Three bosons in a row of four wells, in one dimension

Three bosons (ħ = m = 1) move in the continuum on the whole line, in the potential v(x) = −5/cosh²(x + 3) − 5/cosh²(x + 1) − 5.5/cosh²(x − 1) − 5/cosh²(x − 3). They have the Gaussian repulsion w(r) = 0.5 exp(−r²). E is the lowest level, and E′ the second level.

Bounds, including those on v, orbital energies and Onsager's cost, are rounded outwards (lower ones down, upper ones up). Tabulated gaps and the percentage recovered come from the printed numbers.

Cutting the line at ±7 with Neumann conditions can only lower E, and v ≥ −0.007 outside. With one, two or three particles out there, their repulsion dropped and the rest bounded as below, the energy is at least −10.240 − 0.007 = −10.247, −5.228 − 2 × 0.007 = −5.242 or −3 × 0.007 = −0.021. So a lower bound for |x| < 7 holds on the whole line, up to −10.247.

Inside the cuts, orbitals 1 to 4 have energies of at least −5.228, −4.777, −4.306, −4.069. Dropping w gives E ≥ −3 × 5.228 = −15.684.

Onsager: w is positive definite, so the three particles with countercharges 0.1, 0.8, 1.4 and 0.3 at −3, −1, 1 and 3 have energy ≥ 0, self-terms included. In place of their repulsion, v gains 0.1w(|x + 3|) + 0.8w(|x + 1|) + 1.4w(|x − 1|) + 0.3w(|x − 3|), at a cost of ½(3 + 0.1² + 0.8² + 1.4² + 0.3²)w(0) + 1.62w(2) + 0.38w(4) + 0.03w(6) ≤ 1.440. The new levels inside the cuts give E ≥ −3 × 4.723 − 1.440 = −15.609, recovering 13% of w's effect (about 0.597).

A preliminary trial state gives E ≤ −15.08. Bazley's inequality w ≥ P[P(w + c)⁻¹P]⁻¹P − c holds for any projection P and shift c > 0. If P keeps the orbital products with energy under the cutoff −15.08 + 3c, all others stay at or above −15.08, and a finite matrix gives the bound. Projected singly, the pairs in the orbitals (1,1,1), even or odd under exchange, would trade means for harmonic means:
pair | number | ⟨w⟩ | 1/⟨1/(w + 0.05)⟩ − 0.05
(1,1) even | 3 | 0.249 | 0.101
First order is about −15.684 + 3 × 0.249 ≈ −14.937. The cutoff −14.93 keeps two states and gives −15.358. The best trial state's main configurations in the first eight orbitals have these uncertified weights.
orbitals | energy | in that matrix's lowest state | in the best trial state
(1,1,1) | −3 × 5.228 = −15.684 | 0.9038 | 0.7886
(1,1,2) | −2 × 5.228 − 4.777 = −15.233 | 0.0962 | 0.1427
(1,1,3) | −2 × 5.228 − 4.306 = −14.762 | left out | 0.0426
(1,2,2) | −5.228 − 2 × 4.777 = −14.782 | left out | 0.0157
(1,1,4) | −2 × 5.228 − 4.069 = −14.525 | left out | 0.0041
(1,2,3) | −5.228 − 4.777 − 4.306 = −14.311 | left out | 0.0028
(1,3,3) | −5.228 − 2 × 4.306 = −13.840 | left out | 0.0006
all others | – | under 0.0005 | 0.0029

Rayleigh–Ritz with walls at ±7 gives upper bounds, and gaps are relative to w's effect, 0.597.
c | cutoff | Neumann states | lower | upper | gap | time
0.05 | −14.93 | 2 | −15.36 | −15.01 | 59% | 30 ms
0.3 | −14.18 | 7 | −15.150 | −15.079 | 12% | 30 ms
1 | −12.08 | 28 | −15.095 | −15.084 | 1.8% | 30 ms
2 | −9.08 | 93 | −15.08759 | −15.08665 | 0.16% | 40 ms
3 | −6.08 | 232 | −15.08703 | −15.08686 | 0.028% | 60 ms
7 | 5.92 | 1535 | −15.0869135 | −15.0869103 | 0.00054% | 1.2 s
With fewer states, Neumann cuts at ±4 give −15.103 inside and −12.402 outside, and walls there give −15.076. Neumann cuts at ±5 give −15.088 inside and −10.601 outside, and walls there give −15.086. Altogether −15.0869135 ≤ E ≤ −15.0869103. Even without w, the enclosures of the orbital energies would leave a gap of 2.3×10⁻⁶.

The same method encloses the other states.
state | bound without w (inside the cuts) | main orbitals and weight | lower | upper | minus E
second level | −15.233 | (1,1,2), 73% | −14.6892179 | −14.6892145 | [0.3976924, 0.3976990]
third level | −14.782 | (1,2,2), 67% | −14.365331 | −14.365318 | [0.7215793, 0.7215955]

Other repulsions give:
w | E | E′ − E
0.05 exp(−r²) | [−15.60954, −15.60953] | [0.43531, 0.43533]
0.125 exp(−r²) | [−15.50559, −15.50556] | [0.41675, 0.41682]
0.25 exp(−r²) | [−15.34809, −15.34801] | [0.39920, 0.39937]
0.75 exp(−r²) | [−14.88003, −14.87982] | [0.39951, 0.39989]